Density-matrix bounds for FPP as F–P1–P2 bends, (7e, 5o)

The model geometry is Cs, with these bond lengths in Å: P1–F 1.63; P1–P2 2.01. Angle: P2–P1–F 107°. From there the angle F–P1–P2 is set to θ = 90°, 105°, 120°, 135°, 150° and 165°. At each point H is the Coulomb Hamiltonian of 7 electrons in the 5 natural orbitals of a ²A′ CASSCF/cc-pVDZ solution, with 16 inner orbitals (13 a′, 3 a″) kept full. This finite model is defined by its integrals in double precision, and its lower bounds say nothing about the continuum.

Orbitals at 105° (Cs labels; main atomic weights):
1 (a′): on P2; P2 3s 48%, P2 3p 30%
2 (a′): σ*(P1–P2); P1 3s 48%, P1 3p 29%
3 (a″): π(P1–P2); P2 3p 52%, P1 3p 45%
4 (a′): P2 3p
5 (a″): π*(P1–P2); P1 3p 50%, P2 3p 47%

E(θ) is H's lowest doublet eigenvalue, in millihartree (mEh) from −780.889 hartree. The correlation energy will mean its depth below Φ, the high-spin determinant of these orbitals with most weight in that state. How do the lower bounds hold up along this path, and what do they prove about its shape?

Energy bounds are rounded outwards (lower ones down, upper ones up). The gaps and percentages that follow come from the printed numbers, and are rounded up where marked ≤.

⟨H⟩ is linear in the one- and two-electron density matrices (the moments), so its minimum under conditions that every state obeys is a lower bound, here certified in interval arithmetic. The minimizing moments are called the optimum. With annihilators a, occupations n = a†a and their total N, ⟨B†B⟩ ≥ 0 for any linear combination B of monomials aa (D), a†a† (Q) or a†a (G). For aaa (T1) or a†aa (T2), the three-electron terms cancel in ⟨B†B + BB†⟩ ≥ 0. With S_z = S = 1/2, the sum rules are ⟨X(N↑ − 4)⟩ = ⟨X(N↓ − 3)⟩ = ⟨XS₊⟩ = 0 for X = 1 or a†a.

Full CI gives the trial state Ψ (²A′), which is numerically exact, so the gaps below are the lower bounds' own slack.
θ | natural occupations | weight of Φ | correlation energy | E ≤
90° | 2.00 1.99 1.85 1.00 0.15 | 0.91 | 32.3 | −23.980
105° | 2.00 1.99 1.87 1.00 0.14 | 0.92 | 31.4 | −31.785
120° | 2.00 1.99 1.88 1.01 0.13 | 0.93 | 32.2 | −25.007
135° | 2.00 1.98 1.89 1.01 0.12 | 0.93 | 35.3 | −8.553
150° | 2.00 1.97 1.89 1.02 0.12 | 0.93 | 40.3 | 13.002
165° | 2.00 1.97 1.88 1.02 0.13 | 0.92 | 41.9 | 35.660

Lower bounds, with each gap as a share of the correlation energy:
θ | DQ | DQG | DQG+T1 | DQG+T1+T2
90° | −26.76 (8.6%) | −23.984 (0.012%) | −23.984 (0.012%) | −23.981 (≤ 0.0031%)
105° | −45.57 (44%) | −31.833 (0.15%) | −31.806 (0.067%) | −31.786 (≤ 0.0032%)
120° | −52.5 (85%) | −25.288 (0.87%) | −25.067 (0.19%) | −25.008 (≤ 0.0032%)
135° | −47.7 (111%) | −9.392 (2.4%) | −8.653 (0.28%) | −8.554 (≤ 0.0029%)
150° | −33.4 (115%) | 11.426 (3.9%) | 12.911 (0.23%) | 13.001 (≤ 0.0025%)
165° | −6.4 (100%) | 34.326 (3.2%) | 35.592 (0.16%) | 35.659 (≤ 0.0024%)
mean seconds | 0.04 | 0.07 | 0.1 | 0.5

Next is the DQG optimum, uncertified. An eigenvalue is the least value of a condition's mean square over B with coefficients of norm 1 (– if above −10⁻⁵).
θ | DQG gap | largest difference from Ψ's occupations | T1 eigenvalue | T2 eigenvalue | gap closed by T1
90° | 0.004 | 0.0001 | – | −0.00007 | 0%
105° | 0.048 | 0.0007 | −0.00032 | −0.00049 | 56%
120° | 0.281 | 0.0027 | −0.0011 | −0.0018 | 79%
135° | 0.839 | 0.0057 | −0.0031 | −0.0042 | 88%
150° | 1.576 | 0.011 | −0.0051 | −0.0064 | 94%
165° | 1.334 | 0.0077 | −0.0045 | −0.0058 | 95%

At 105°, Ψ has the leading weights |22210⟩ 0.924, |22012⟩ 0.057, |22111⟩ 0.013 (digits are occupations of that point's natural orbitals, in order). The DQG optimum violates T2, for example on orbitals 3 [π(P1–P2)], 4 [P2 3p] and 5 [π*(P1–P2)]. Take B₁ = a†₃↑a₅↓a₄↓, B₂ = a†₅↑a₄↓a₃↓ and B₃ = a†₅↑a₅↓a₄↓ (braces are anticommutators).
rounded mean of | Ψ | DQG
{B₁†, B₁} = (1−n₃↑)n₄↓n₅↓ + n₃↑(1−n₄↓)(1−n₅↓) = n₃↑ − n₃↑n₄↓ − n₃↑n₅↓ + n₄↓n₅↓ | 0.92373 | 0.92381
{B₂†, B₂} = n₃↓n₄↓(1−n₅↑) + (1−n₃↓)(1−n₄↓)n₅↑ | 0.05741 | 0.05740
{B₃†, B₃} = n₄↓(1−n₅↑)n₅↓ + (1−n₄↓)n₅↑(1−n₅↓) | 0.00256 | 0.00270
{B₁†, B₂} = [n₄↓ + (1−n₄↓)]a†₅↑a†₅↓a₃↓a₃↑ = a†₅↑a†₅↓a₃↓a₃↑ | −0.23022 | −0.23025
{B₁†, B₃} = −[n₄↓n₅↓ − (1−n₄↓)(1−n₅↓)]a†₅↑a₃↑ = (1 − n₄↓ − n₅↓)a†₅↑a₃↑ | 0.04537 | 0.04503
{B₂†, B₃} = −[n₄↓(1−n₅↑) − (1−n₄↓)n₅↑]a†₃↓a₅↓ = −(n₄↓ − n₅↑)a†₃↓a₅↓ | −0.01120 | −0.01081
For B = 2B₁ + 7B₂ − 4B₃, the last column gives ⟨B†B + BB†⟩ = 4×0.92381 + 49×0.05740 + 16×0.00270 − 28×0.23025 − 16×0.04503 + 56×0.01081 = −0.01108, against 0.00409 in Ψ. Alone, this 3×3 block gives E ≥ −31.824, closing 19% of the gap.

That optimum also violates T1, for example on orbitals 3 [π(P1–P2)], 4 [P2 3p] and 5 [π*(P1–P2)]. Take B₁ = a₅↓a₅↑a₄↓, B₂ = a₄↓a₃↓a₃↑ and B₃ = a₅↓a₄↓a₃↑.
rounded mean of | Ψ | DQG
{B₁†, B₁} = n₄↓n₅↑n₅↓ + (1−n₄↓)(1−n₅↑)(1−n₅↓) = 1 − n₄↓ − n₅↑ − n₅↓ + n₄↓n₅↑ + n₄↓n₅↓ + n₅↑n₅↓ | 0.92375 | 0.92388
{B₂†, B₂} = n₃↑n₃↓n₄↓ + (1−n₃↑)(1−n₃↓)(1−n₄↓) | 0.05743 | 0.05749
{B₃†, B₃} = n₃↑n₄↓n₅↓ + (1−n₃↑)(1−n₄↓)(1−n₅↓) | 0.00258 | 0.00278
{B₁†, B₂} = [n₄↓ + (1−n₄↓)]a†₅↑a†₅↓a₃↓a₃↑ = a†₅↑a†₅↓a₃↓a₃↑ | −0.23022 | −0.23025
{B₁†, B₃} = −[n₄↓n₅↓ − (1−n₄↓)(1−n₅↓)]a†₅↑a₃↑ = (1 − n₄↓ − n₅↓)a†₅↑a₃↑ | 0.04537 | 0.04503
{B₂†, B₃} = −[n₃↑n₄↓ − (1−n₃↑)(1−n₄↓)]a†₃↓a₅↓ = (1 − n₃↑ − n₄↓)a†₃↓a₅↓ | −0.01120 | −0.01081
For B = 2B₁ + 7B₂ − 4B₃, the last column gives ⟨B†B + BB†⟩ = 4×0.92388 + 49×0.05749 + 16×0.00278 − 28×0.23025 − 16×0.04503 + 56×0.01081 = −0.00511, against 0.00547 in Ψ. Alone, this 3×3 block gives E ≥ −31.831, closing 4.2% of the gap.

At 150°, where the DQG gap is largest in mEh, Ψ has the leading weights |22210⟩ 0.927, |22012⟩ 0.041, |21121⟩ 0.026. The DQG optimum violates T1, for example on orbitals 2 [mixed], 3 [π(P1–P2)], 4 [mixed] and 5 [π*(P1–P2)]. Take B₁ = a₅↓a₅↑a₄↓, B₂ = a₅↓a₃↑a₂↓ and B₃ = a₅↑a₃↓a₂↓.
rounded mean of | Ψ | DQG
{B₁†, B₁} = n₄↓n₅↑n₅↓ + (1−n₄↓)(1−n₅↑)(1−n₅↓) = 1 − n₄↓ − n₅↑ − n₅↓ + n₄↓n₅↑ + n₄↓n₅↓ + n₅↑n₅↓ | 0.9270 | 0.9228
{B₂†, B₂} = n₂↓n₃↑n₅↓ + (1−n₂↓)(1−n₃↑)(1−n₅↓) | 0.0186 | 0.0216
{B₃†, B₃} = n₂↓n₃↓n₅↑ + (1−n₂↓)(1−n₃↓)(1−n₅↑) | 0.0074 | 0.0079
{B₁†, B₂} = [n₅↓ + (1−n₅↓)]a†₄↓a†₅↑a₃↑a₂↓ = a†₄↓a†₅↑a₃↑a₂↓ | −0.1252 | −0.1413
{B₁†, B₃} = −[n₅↑ + (1−n₅↑)]a†₄↓a†₅↓a₃↓a₂↓ = −a†₄↓a†₅↓a₃↓a₂↓ | 0.0720 | 0.0869
{B₂†, B₃} = [n₂↓ + (1−n₂↓)]a†₃↑a†₅↓a₅↑a₃↓ = a†₃↑a†₅↓a₅↑a₃↓ | −0.0098 | −0.0110
For B = B₁ + 4B₂ − 4B₃, the last column gives ⟨B†B + BB†⟩ = 0.9228 + 16×0.0216 + 16×0.0079 − 8×0.1413 − 8×0.0869 + 32×0.0110 = −0.0788, against 0.0790 in Ψ. Alone, this 3×3 block gives E ≥ 11.597, closing 11% of the gap.

That optimum also violates T2, for example on orbitals 2 [mixed], 3 [π(P1–P2)], 4 [mixed] and 5 [π*(P1–P2)]. Take B₁ = a†₃↑a₅↓a₄↓ and B₂ = a†₃↑a₃↓a₂↓.
rounded mean of | Ψ | DQG
{B₁†, B₁} = (1−n₃↑)n₄↓n₅↓ + n₃↑(1−n₄↓)(1−n₅↓) = n₃↑ − n₃↑n₄↓ − n₃↑n₅↓ + n₄↓n₅↓ | 0.9269 | 0.9224
{B₂†, B₂} = n₂↓(1−n₃↑)n₃↓ + (1−n₂↓)n₃↑(1−n₃↓) | 0.0059 | 0.0062
{B₁†, B₂} = [(1−n₃↑) + n₃↑]a†₄↓a†₅↓a₃↓a₂↓ = a†₄↓a†₅↓a₃↓a₂↓ | −0.0720 | −0.0869
In the last column the cross term's size exceeds the Cauchy–Schwarz limit √(0.9224×0.0062) = 0.0756. For B = B₁ + 9B₂, ⟨B†B + BB†⟩ = 0.9224 + 81×0.0062 − 18×0.0869 = −0.1396, against 0.1088 in Ψ. Alone, this 2×2 block gives E ≥ 11.466, closing 2.5% of the gap.

At 165°, Ψ has the leading weights |22210⟩ 0.918, |22012⟩ 0.043, |21121⟩ 0.023. The DQG optimum violates T2, for example on orbitals 2 [mixed], 3 [π(P1–P2)], 4 [σ*(P1–F, P1–P2)] and 5 [π*(P1–P2)]. Take B₁ = a†₃↑a₅↓a₄↓, B₂ = a†₅↑a₅↓a₂↓ and B₃ = a†₃↑a₃↓a₂↓.
rounded mean of | Ψ | DQG
{B₁†, B₁} = (1−n₃↑)n₄↓n₅↓ + n₃↑(1−n₄↓)(1−n₅↓) = n₃↑ − n₃↑n₄↓ − n₃↑n₅↓ + n₄↓n₅↓ | 0.9182 | 0.9159
{B₂†, B₂} = n₂↓(1−n₅↑)n₅↓ + (1−n₂↓)n₅↑(1−n₅↓) | 0.0167 | 0.0192
{B₃†, B₃} = n₂↓(1−n₃↑)n₃↓ + (1−n₂↓)n₃↑(1−n₃↓) | 0.0071 | 0.0071
{B₁†, B₂} = −[n₅↓ + (1−n₅↓)]a†₄↓a†₅↑a₃↑a₂↓ = −a†₄↓a†₅↑a₃↑a₂↓ | 0.1192 | 0.1334
{B₁†, B₃} = [(1−n₃↑) + n₃↑]a†₄↓a†₅↓a₃↓a₂↓ = a†₄↓a†₅↓a₃↓a₂↓ | −0.0680 | −0.0818
{B₂†, B₃} = [n₂↓ + (1−n₂↓)]a†₃↑a†₅↓a₅↑a₃↓ = a†₃↑a†₅↓a₅↑a₃↓ | −0.0075 | −0.0086
For B = B₁ − 4B₂ + 4B₃, the last column gives ⟨B†B + BB†⟩ = 0.9159 + 16×0.0192 + 16×0.0071 − 8×0.1334 − 8×0.0818 + 32×0.0086 = −0.1097, against 0.0414 in Ψ. Alone, this 3×3 block, the better of two tried, gives E ≥ 34.778, closing 34% of the gap.

One point's lower bound and another's upper bound enclose E(165°) − E(105°), which the trial energies put at 67.445.
conditions | at least | at most | width over that
DQG | 34.326 − (−31.785) = 66.111 | 35.660 − (−31.833) = 67.493 | 2.0%
DQG+T1 | 35.592 − (−31.785) = 67.377 | 35.660 − (−31.806) = 67.466 | 0.13%
DQG+T1+T2 | 35.659 − (−31.785) = 67.444 | 35.660 − (−31.786) = 67.446 | 0.0030%
DQG proves that 105° is the lowest of these points in this orbital space, whereas DQ cannot rule out 120°, 135° or 150°.